CF¹³⁺ at a bond length of 0.09: a two-sided bound from Temple's inequality, with a James–Coolidge function

Electrons 1 and 2 move around two fixed nuclei on the z axis: A, of charge 9, at z = −0.045, and B, of charge 6, at z = 0.045. Electron 1's distances from them are a₁ and b₁, electron 2's are a₂ and b₂, u is the distance between the electrons, and ∇ acts on the coordinates of both. E is the ground-state energy. In atomic units, without the constant Coulomb energy between A and B,
  H = −∇²/2 + V, with V = −9/a₁ − 9/a₂ − 6/b₁ − 6/b₂ + 1/u.
The task is to bound E from both sides, without a basis set. Proved bounds are rounded outwards at each step, starting from unrounded values, and the window comes from the printed bounds.

Use the prolate spheroidal coordinates λ₁ = (a₁ + b₁)/0.09 and μ₁ = (a₁ − b₁)/0.09, let p₁ = λ₁² − μ₁², and likewise for electron 2, so that V = 1/u − 1000λ₁/(3p₁) − 1000λ₂/(3p₂) + 200μ₁/(3p₁) + 200μ₂/(3p₂). The ground state is unique and positive, so it is a function of λ₁, μ₁, λ₂, μ₂ and u that is symmetric in 1 and 2. With Δ = ∇²,
  |∇λ₁|² = 40000(λ₁² − 1)/(81p₁), |∇μ₁|² = 40000(1 − μ₁²)/(81p₁), |∇u|² = 2, Δλ₁ = 80000λ₁/(81p₁), Δμ₁ = −80000μ₁/(81p₁), Δu = 4/u,
  ∇λ₁·∇u = (λ₁(p₁ − λ₂² − μ₂² + 40000u²/81) + 2λ₂μ₁μ₂)/(2up₁),
  ∇μ₁·∇u = −(μ₁(−p₁ − λ₂² − μ₂² + 40000u²/81) + 2λ₁λ₂μ₂)/(2up₁),
and likewise with 1 and 2 exchanged. The other products of gradients are 0.

Let E₁ be the next level among states of this form. On these states (H − E)(H − E₁) ≥ 0, as no level lies between. For a trial state with mean ⟨H⟩ < E₁ and variance σ² = ⟨H²⟩ − ⟨H⟩², that gives
  ⟨H⟩ − σ²/(E₁ − ⟨H⟩) ≤ E ≤ ⟨H⟩ (Temple's inequality).
E₁ may be replaced by a proved lower bound that is still above ⟨H⟩, but not by a variational estimate, which is too high. So first bound E₁ from below.

Leaving out the repulsion can only lower each level, and leaves sums of two orbital energies. The two orbitals have opposite angular momenta about the axis, and a larger angular momentum costs more. The lowest such state of this form is 1σ², and every other is at least as high as 1σ2σ or 1π².

To bound the orbital energies from below, let T = (k² − ∇²)/2 for one electron, and let −U be its attraction to the nuclei. By the Birman–Schwinger principle, it has as many levels below −k²/2 as kT⁻¹U has eigenvalues above k. For one nucleus of charge Z, that operator's eigenvalues are Z/n, and its eigenfunctions are the Sturmians of shell n, which are hydrogen-like orbitals that all have the exponent k. Keep the shells n ≤ N on each nucleus, and raise its other eigenvalues to Z/(N + 1). The result is the constant 15/(N + 1) plus an operator of finite rank, whose eigenvalues come from the Sturmians' overlaps, such as (1 + kR) exp(−kR) for two 1s Sturmians a distance R apart. Solving for k, separately for each parity in x and y, gives these lower bounds:
  orbital | N = 1 | N = 2 | N = 3
  1σ | −94.67 | −93.03 | −92.62
  2σ | −32.77 | −30.15 | −29.90
  1π | −28.14 | −27.53 | −27.44
Those for N = 3 were verified in interval arithmetic. They give −122.52 for 1σ2σ and −54.88 for 1π², which proves E₁ ≥ −122.52.

Now take ψ = P exp(−S), with P a polynomial and S = α(λ₁ + λ₂) + β(μ₁ + μ₂). Then
  Hψ = (WP + ∇S·∇P − ΔP/2) exp(−S), with W = V + ΔS/2 − |∇S|²/2.
If every term of P has a factor 1 + u/2 or u², the pole 1/u cancels. The variance is the mean square of Hψ/ψ − ⟨H⟩, the deviation of the local energy. The tables of regions show where that is large, but do not steer the search. Each round screens the unused terms in a fixed list of 46, with rough integrals and exponents. It shortlists the three that look best and, at random, up to three that look poorer, optimizes these more accurately, and keeps whichever gives the least σ². From round 4 on, it also keeps the runner-up, not counting near-ties, if that cuts σ² by a further 12% or so. For each state that is kept, P is optimized again after S is rounded. These rounds are only computed, and the last state is then treated rigorously.

Start with S = 0.59(λ₁ + λ₂) + 0.16(μ₁ + μ₂) and P = 1 + u/2.
Then ⟨H⟩ ≈ −176.8 and σ² ≈ 270. Temple's correction is about 270/54 ≈ 5.0.

Round 1. Of five regions, which may overlap, these have the largest shares of the variance:
  region | probability | share of σ² | mean deviation there
  u < 0.1 | 18% | 35% | 1
  an electron within 0.03 of a nucleus | 9% | 53% | −14
  μ₁μ₂ > 0.4 | 10% | 21% | −14
With the parameters that minimize σ² for each shortlisted term:
  term | its coefficient | ⟨H⟩ | σ²
  (1 + u/2)(λ₁² + λ₂²) | no gain (meaning under about 1%)
  u²(λ₁λ₂μ₁ + λ₁λ₂μ₂) | no gain
  (1 + u/2)(λ₁μ₂² + λ₂μ₁²) | 0.015 | −177.00 | 74.9
  (1 + u/2)(μ₁² + μ₂²) | 0.058 | −177.03 | 18.4
  (1 + u/2)(λ₁μ₁² + λ₂μ₂²) | 0.045 | −176.90 | 71.2
Keep (1 + u/2)(μ₁² + μ₂²). Rounded, S = 0.575(λ₁ + λ₂) + 0.139(μ₁ + μ₂) and P = (1 + u/2)(1 + 0.06(μ₁² + μ₂²)).
Then ⟨H⟩ ≈ −177.03 and σ² ≈ 19. Temple's correction is about 19/55 ≈ 0.35.

Round 2. Of five regions, which may overlap, these have the largest shares of the variance:
  region | probability | share of σ² | mean deviation there
  u < 0.1 | 16% | 35% | −4
  an electron within 0.03 of a nucleus | 8% | 25% | 3
  an electron over 0.2 from both nuclei | 20% | 26% | 3.1
With the parameters that minimize σ² for each shortlisted term:
  term | its coefficient | ⟨H⟩ | σ²
  u³(μ₁² + μ₂²) | −0.28 | −177.04 | 17.7
  u²(λ₁ + λ₂) | −0.076 | −177.08 | 11.9
  u² | −0.92 | −177.09 | 8.10
  u²(λ₁²μ₂ + λ₂²μ₁) | no gain
  u³(μ₁²μ₂ + μ₁μ₂²) | no gain
  (1 + u/2)(λ₁² + λ₂²) | −0.0030 | −177.07 | 11.2
Keep u². Rounded, S = 0.57(λ₁ + λ₂) + 0.14(μ₁ + μ₂) and P = (1 + u/2)(1 + 0.06(μ₁² + μ₂²)) − 0.87u².
Then ⟨H⟩ ≈ −177.09 and σ² ≈ 8.4. Temple's correction is about 8.4/55 ≈ 0.15.

Round 3. Of five regions, which may overlap, these have the largest shares of the variance:
  region | probability | share of σ² | mean deviation there
  u < 0.1 | 17% | 30% | −1.2
  an electron within 0.03 of a nucleus | 9% | 39% | 2
  an electron over 0.2 from both nuclei | 19% | 24% | 1.4
With the parameters that minimize σ² for each shortlisted term:
  term | its coefficient | ⟨H⟩ | σ²
  (1 + u/2)(λ₁² + λ₂²) | −0.0017 | −177.10 | 5.99
  (1 + u/2)(λ₁μ₁μ₂ + λ₂μ₁μ₂) | no gain
  u²(λ₁μ₁ + λ₂μ₂) | no gain
  (1 + u/2)(λ₁³ + λ₂³) | −0.00010 | −177.09 | 7.41
  (1 + u/2)(μ₁³ + μ₂³) | 0.0026 | −177.09 | 7.59
Keep (1 + u/2)(λ₁² + λ₂²). Rounded, S = 0.563(λ₁ + λ₂) + 0.14(μ₁ + μ₂) and P = (1 + u/2)(1 + 0.058(μ₁² + μ₂²) − 0.002(λ₁² + λ₂²)) − 0.7u².
Then ⟨H⟩ ≈ −177.10 and σ² ≈ 6.2. Temple's correction is about 6.2/55 ≈ 0.11.

Round 4. Of five regions, which may overlap, these have the largest shares of the variance:
  region | probability | share of σ² | mean deviation there
  u < 0.1 | 17% | 28% | −1.2
  an electron within 0.03 of a nucleus | 9% | 35% | 0.8
  an electron over 0.2 from both nuclei | 18% | 33% | −0.7
With the parameters that minimize σ² for each shortlisted term:
  term | its coefficient | ⟨H⟩ | σ²
  u²(λ₁² + λ₂²) | 0.0071 | −177.11 | 4.56
  (1 + u/2)(μ₁ + μ₂) | −0.018 | −177.10 | 5.83
  (1 + u/2)(λ₁³ + λ₂³) | 0.00036 | −177.11 | 4.28
  u³ | 1.4 | −177.11 | 4.70
  u²(λ₁μ₂² + λ₂μ₁²) | −0.0097 | −177.10 | 5.67
Keep (1 + u/2)(λ₁³ + λ₂³). Rounded, S = 0.555(λ₁ + λ₂) + 0.14(μ₁ + μ₂) and P = (1 + u/2)(1 + 0.057(μ₁² + μ₂²) − 0.005(λ₁² + λ₂²) + 0.00036(λ₁³ + λ₂³)) − 0.6u².
Then ⟨H⟩ ≈ −177.11 and σ² ≈ 4.3. Temple's correction is about 4.3/55 ≈ 0.078.

Round 5. Of five regions, which may overlap, these have the largest shares of the variance:
  region | probability | share of σ² | mean deviation there
  u < 0.1 | 17% | 36% | −1.6
  an electron within 0.03 of a nucleus | 9% | 42% | −0.1
  an electron over 0.2 from both nuclei | 19% | 26% | 0.1
With the parameters that minimize σ² for each shortlisted term:
  term | its coefficient | ⟨H⟩ | σ²
  (1 + u/2)(λ₁μ₂² + λ₂μ₁²) | −0.0018 | −177.11 | 3.57
  u²(λ₁ + λ₂) | 0.050 | −177.11 | 3.49
  u⁴(μ₁ + μ₂) | no gain
  (1 + u/2)(λ₁²μ₁ + λ₂²μ₂) | no gain
One more, within 2% of the best, is left out of the table.
The table's best two together give σ² ≈ 2.70.
Keep u²(λ₁ + λ₂) and (1 + u/2)(λ₁μ₂² + λ₂μ₁²). Rounded, S = 0.553(λ₁ + λ₂) + 0.139(μ₁ + μ₂) and P = (1 + u/2)(1 + 0.063(μ₁² + μ₂²) − 0.0054(λ₁² + λ₂²) + 0.0003(λ₁³ + λ₂³) − 0.0018(λ₁μ₂² + λ₂μ₁²)) − u² + 0.05u²(λ₁ + λ₂).
Then ⟨H⟩ ≈ −177.11 and σ² ≈ 2.8. Temple's correction is about 2.8/55 ≈ 0.051.

Round 6. With the parameters that minimize σ² for each shortlisted term:
  term | its coefficient | ⟨H⟩ | σ²
  (1 + u/2)(μ₁³ + μ₂³) | 0.0027 | −177.11 | 2.18
  (1 + u/2)(λ₁μ₂ + λ₂μ₁) | no gain
  u²(μ₁³ + μ₂³) | 0.033 | −177.11 | 2.52
  u²(λ₁² + λ₂²) | −0.0060 | −177.11 | 2.52
  u²(λ₁²μ₁ + λ₂²μ₂) | no gain
Keep (1 + u/2)(μ₁³ + μ₂³). Rounded, S = 0.552(λ₁ + λ₂) + 0.143(μ₁ + μ₂) and P = (1 + u/2)(1 + 0.063(μ₁² + μ₂²) − 0.0056(λ₁² + λ₂²) + 0.00034(λ₁³ + λ₂³) − 0.0018(λ₁μ₂² + λ₂μ₁²) + 0.003(μ₁³ + μ₂³)) − u² + 0.05u²(λ₁ + λ₂).
Then ⟨H⟩ ≈ −177.11 and σ² ≈ 2.2. Temple's correction is about 2.2/55 ≈ 0.040.

Round 7. Of five regions, which may overlap, these have the largest shares of the variance:
  region | probability | share of σ² | mean deviation there
  u < 0.1 | 17% | 29% | −0.7
  an electron within 0.03 of a nucleus | 9% | 27% | −0.2
  an electron over 0.2 from both nuclei | 18% | 28% | −0.7
With the parameters that minimize σ² for each shortlisted term:
  term | its coefficient | ⟨H⟩ | σ²
  (1 + u/2)(λ₁μ₁² + λ₂μ₂²) | −0.0013 | −177.11 | 2.13
  (1 + u/2)(λ₁μ₁μ₂ + λ₂μ₁μ₂) | no gain
  u²(λ₁² + λ₂²) | −0.0059 | −177.11 | 2.01
  u³ | 0.86 | −177.11 | 2.02
  (1 + u/2)(λ₁²λ₂ + λ₁λ₂²) | −0.000071 | −177.11 | 2.03
  (1 + u/2)(λ₁ + λ₂) | 0.082 | −177.11 | 1.55
The table's best two together give σ² ≈ 1.30.
Keep (1 + u/2)(λ₁ + λ₂) and u²(λ₁² + λ₂²). Rounded, S = 0.62(λ₁ + λ₂) + 0.142(μ₁ + μ₂) and P = (1 + u/2)(1 + 0.072(μ₁² + μ₂²) − 0.0097(λ₁² + λ₂²) + 0.0008(λ₁³ + λ₂³) + 0.0026(λ₁μ₂² + λ₂μ₁²) + 0.0034(μ₁³ + μ₂³) + 0.095(λ₁ + λ₂)) − 1.9u² + 0.18u²(λ₁ + λ₂) − 0.017u²(λ₁² + λ₂²).
Then ⟨H⟩ ≈ −177.11 and σ² ≈ 1.4. Temple's correction is about 1.4/55 ≈ 0.025.

Round 8. With the parameters that minimize σ² for each shortlisted term:
  term | its coefficient | ⟨H⟩ | σ²
  u³ | 2.3 | −177.11 | 1.02
  u⁴ | 3.1 | −177.11 | 1.12
  u²(μ₁² + μ₂²) | no gain
  μ₁μ₂u² | −0.20 | −177.11 | 1.06
Keep u³. Rounded, S = 0.616(λ₁ + λ₂) + 0.142(μ₁ + μ₂) and P = (1 + u/2)(1 + 0.072(μ₁² + μ₂²) − 0.01(λ₁² + λ₂²) + 0.00084(λ₁³ + λ₂³) + 0.002(λ₁μ₂² + λ₂μ₁²) + 0.003(μ₁³ + μ₂³) + 0.09(λ₁ + λ₂)) − 2u² + 0.12u²(λ₁ + λ₂) − 0.022u²(λ₁² + λ₂²) + 2.3u³.
Then ⟨H⟩ ≈ −177.11 and σ² ≈ 1.0. Temple's correction is about 1.0/55 ≈ 0.018.

Round 9. Of five regions, which may overlap, these have the largest shares of the variance:
  region | probability | share of σ² | mean deviation there
  u < 0.1 | 17% | 27% | within ±0.05
  an electron within 0.03 of a nucleus | 9% | 35% | −0.4
  μ₁μ₂ > 0.4 | 11% | 24% | −0.3
With the parameters that minimize σ² for each shortlisted term:
  term | its coefficient | ⟨H⟩ | σ²
  μ₁μ₂(1 + u/2) | −0.0036 | −177.114 | 0.935
  (1 + u/2)(λ₁μ₁² + λ₂μ₂²) | 0.0029 | −177.114 | 0.905
  u⁴ | no gain
  μ₁μ₂u² | −0.13 | −177.114 | 0.926
  (1 + u/2)(λ₁μ₂ + λ₂μ₁) | no gain
  u²(λ₁λ₂μ₁ + λ₁λ₂μ₂) | no gain
Keep (1 + u/2)(λ₁μ₁² + λ₂μ₂²). Rounded, S = 0.619(λ₁ + λ₂) + 0.142(μ₁ + μ₂) and P = (1 + u/2)(1 + 0.07(μ₁² + μ₂²) − 0.0098(λ₁² + λ₂²) + 0.00083(λ₁³ + λ₂³) + 0.002(λ₁μ₂² + λ₂μ₁²) + 0.003(μ₁³ + μ₂³) + 0.092(λ₁ + λ₂) + 0.003(λ₁μ₁² + λ₂μ₂²)) − 2.1u² + 0.14u²(λ₁ + λ₂) − 0.023u²(λ₁² + λ₂²) + 2.2u³.
Then ⟨H⟩ ≈ −177.114 and σ² ≈ 0.93. Temple's correction is about 0.93/55 ≈ 0.017.

Round 10. With the parameters that minimize σ² for each shortlisted term:
  term | its coefficient | ⟨H⟩ | σ²
  μ₁μ₂u² | −0.12 | −177.114 | 0.827
  (1 + u/2)(λ₁μ₁μ₂ + λ₂μ₁μ₂) | −0.00096 | −177.114 | 0.828
  μ₁μ₂(1 + u/2) | −0.0040 | −177.114 | 0.809
  (1 + u/2)(λ₁²λ₂ + λ₁λ₂²) | no gain
Keep μ₁μ₂(1 + u/2). Rounded, S = 0.622(λ₁ + λ₂) + 0.143(μ₁ + μ₂) and P = (1 + u/2)(1 + 0.07(μ₁² + μ₂²) − 0.0098(λ₁² + λ₂²) + 0.00085(λ₁³ + λ₂³) + 0.0025(λ₁μ₂² + λ₂μ₁²) + 0.004(μ₁³ + μ₂³) + 0.097(λ₁ + λ₂) + 0.003(λ₁μ₁² + λ₂μ₂²) − 0.004μ₁μ₂) − 2.3u² + 0.17u²(λ₁ + λ₂) − 0.026u²(λ₁² + λ₂²) + 2.2u³.
Then ⟨H⟩ ≈ −177.114 and σ² ≈ 0.83. Temple's correction is about 0.83/55 ≈ 0.015.

Round 11. Of five regions, which may overlap, these have the largest shares of the variance:
  region | probability | share of σ² | mean deviation there
  u < 0.1 | 17% | 29% | 0.1
  an electron within 0.03 of a nucleus | 9% | 36% | 0.1
  μ₁μ₂ > 0.4 | 11% | 28% | −0.1
With the parameters that minimize σ² for each shortlisted term:
  term | its coefficient | ⟨H⟩ | σ²
  (1 + u/2)(λ₁²μ₂ + λ₂²μ₁) | no gain
  u²(μ₁² + μ₂²) | −0.089 | −177.114 | 0.746
  u³(μ₁² + μ₂²) | −0.13 | −177.114 | 0.785
  (1 + u/2)(λ₁μ₁ + λ₂μ₂) | 0.0018 | −177.114 | 0.775
Keep u²(μ₁² + μ₂²). Rounded, S = 0.622(λ₁ + λ₂) + 0.143(μ₁ + μ₂) and P = (1 + u/2)(1 + 0.068(μ₁² + μ₂²) − 0.0097(λ₁² + λ₂²) + 0.00085(λ₁³ + λ₂³) + 0.0037(λ₁μ₂² + λ₂μ₁²) + 0.004(μ₁³ + μ₂³) + 0.097(λ₁ + λ₂) + 0.0036(λ₁μ₁² + λ₂μ₂²) − 0.005μ₁μ₂) − 2.2u² + 0.16u²(λ₁ + λ₂) − 0.026u²(λ₁² + λ₂²) + 2.3u³ − 0.09u²(μ₁² + μ₂²).
Then ⟨H⟩ ≈ −177.114 and σ² ≈ 0.77. Temple's correction is about 0.77/55 ≈ 0.014.
One more round still finds a gain, but only 11 rounds were planned, so stop here.

For the last state kept, Neumann's expansion of 1/u reduces the integrals to one dimension, where they were enclosed in interval arithmetic. One term of (Hψ)² has a factor 1/u², which that expansion can't treat. It is the square of a vector's component along the line between the electrons, and where they are close it was bounded by the whole vector's square, which adds a little to the variance. The result is ⟨H⟩ ≈ −177.11404 and σ² ≤ 0.774. Temple's correction is at most 0.774/54.5 ≤ 0.0143, which proves −177.1284 ≤ E ≤ −177.1140, a window of 0.014.